An electron in a layer with image forces, an electric field and a Neumann wall: Temple and Lehmann bounds

In effective atomic units, H = −½ d²/dz² − 0.25/z + 0.1z acts in the 1D continuum region 0 < z < 4, with ψ = 0 at z = 0 and ∂ψ/∂z = 0 at z = 4. The 1/z term is the attraction to an image charge. The electric force is 0.1, towards the left wall. Enclose E, the lowest level.

Bounds, including intermediate ones, are rounded outwards (lower ones down, upper ones up). Gaps and percentages come from the printed numbers.

If E < ρ ≤ E₂, the second level, then (H − E)(H − ρ) ≥ 0. That gives Temple's E ≥ ⟨H⟩ − variance/(ρ − ⟨H⟩) whenever ⟨H⟩ < ρ. A polynomial with one node whose local energy Hψ/ψ is proved to exceed 0.735 shows that E₂ does too. Rounding down, take ρ = 0.73.

Put z = 4x and write ψ = f(x). On 0 < x < 1,
  Hf = [−5x f″ − (10 − 64x²)f]/(160x).
The measure is dx, and f needs f(0) = 0 and f′(1) = 0. The first three basis functions are
  f₁ = 2x − x²,  Hf₁ = −1/16 + (1/16)x + (4/5)x² − (2/5)x³
  f₂ = 3x² − 2x³,  Hf₂ = −3/16 + (3/16)x + (1/8)x² + (6/5)x³ − (4/5)x⁴
  f₃ = 4x³ − 3x⁴,  Hf₃ = −(3/4)x + (7/8)x² + (3/16)x³ + (8/5)x⁴ − (6/5)x⁵
i, j | ⟨fᵢ, fⱼ⟩ | ⟨fᵢ, Hfⱼ⟩ | ⟨Hfᵢ, Hfⱼ⟩
1, 1 | 8/15 | 629/4800 | 26651/672000
1, 2 | 13/30 | 3973/33600 | 1693/38400
2, 2 | 13/35 | 803/6720 | 11429/201600
1, 3 | 38/105 | 71/672 | 7753/179200
2, 3 | 9/28 | 127/1120 | 465299/8064000
3, 3 | 2/7 | 7627/67200 | 1484821/22176000

Alone, f₁ has ⟨H⟩ = 629/2560 ≈ 0.2457 and variance 0.01399. Subtracting 0.01399/0.4843 ≈ 0.0289 gives E ≥ 0.2168.
The 2×2 secular equation 2912000ε² − 2801120ε + 473329 = 0 has roots 0.21871 and 0.74323 (rounded up), so E ≤ 0.21871. Lehmann's vector, which maximizes the Temple bound, is near
  f = 5f₁ − 2f₂ = 10x − 11x² + 4x³,
  Hf = 1/16 − (1/16)x + (15/4)x² − (22/5)x³ + (8/5)x⁴,
with ⟨H⟩ = 9335/41344 ≈ 0.22579 and variance 0.003710. Subtracting 0.003710/0.5042 ≈ 0.00736 gives E ≥ 0.21843.
The 3×3 secular equation ε³ − 3.014382ε² + 2.136748ε − 0.3335807 ≈ 0 has roots 0.21870, 0.74316 and 2.0526 (rounded up), so E ≤ 0.21870. Lehmann's vector is near
  f = 14f₁ − 5f₂ − f₃ = 28x − 29x² + 6x³ + 3x⁴,
  Hf = 1/16 + (11/16)x + (97/10)x² − (943/80)x³ + (12/5)x⁴ + (6/5)x⁵,
with ⟨H⟩ ≈ 0.22370 and variance 0.002638. Subtracting 0.002638/0.5063 ≈ 0.00521 gives E ≥ 0.21849.

More polynomials close the gap, which is given relative to Δ = E₂ − E ≈ 0.517:
functions | Ritz upper | Temple with Ritz's vector | Lehmann lower | gap/Δ | seconds
1 | 0.246 | 0.216 | 0.216 | 0.058 | 0.002
2 | 0.21871 | 0.21683 | 0.21843 | 5.4e-4 | 0.002
3 | 0.21870 | 0.21719 | 0.21851 | 3.7e-4 | 0.004
4 | 0.218609 | 0.218472 | 0.218538 | 1.4e-4 | 0.004
6 | 0.21860244 | 0.21860218 | 0.21860231 | 2.5e-7 | 0.008
8 | 0.2186024343103 | 0.2186024343057 | 0.2186024343083 | 3.9e-12 | 0.01

At ρ = 0.73, raising the lower bound from 0.21851 to 0.2186024343083 closes 49% of the 3-function gap.

The lowest level of H + gz is concave in g, with slope ⟨z⟩. Local-energy bounds put it above 0.2209383 at g = 0.001, above 0.2162631 at g = −0.001 and below 0.2186025 at g = 0. The two chords give 2.3358 ≤ ⟨z⟩ ≤ 2.3394.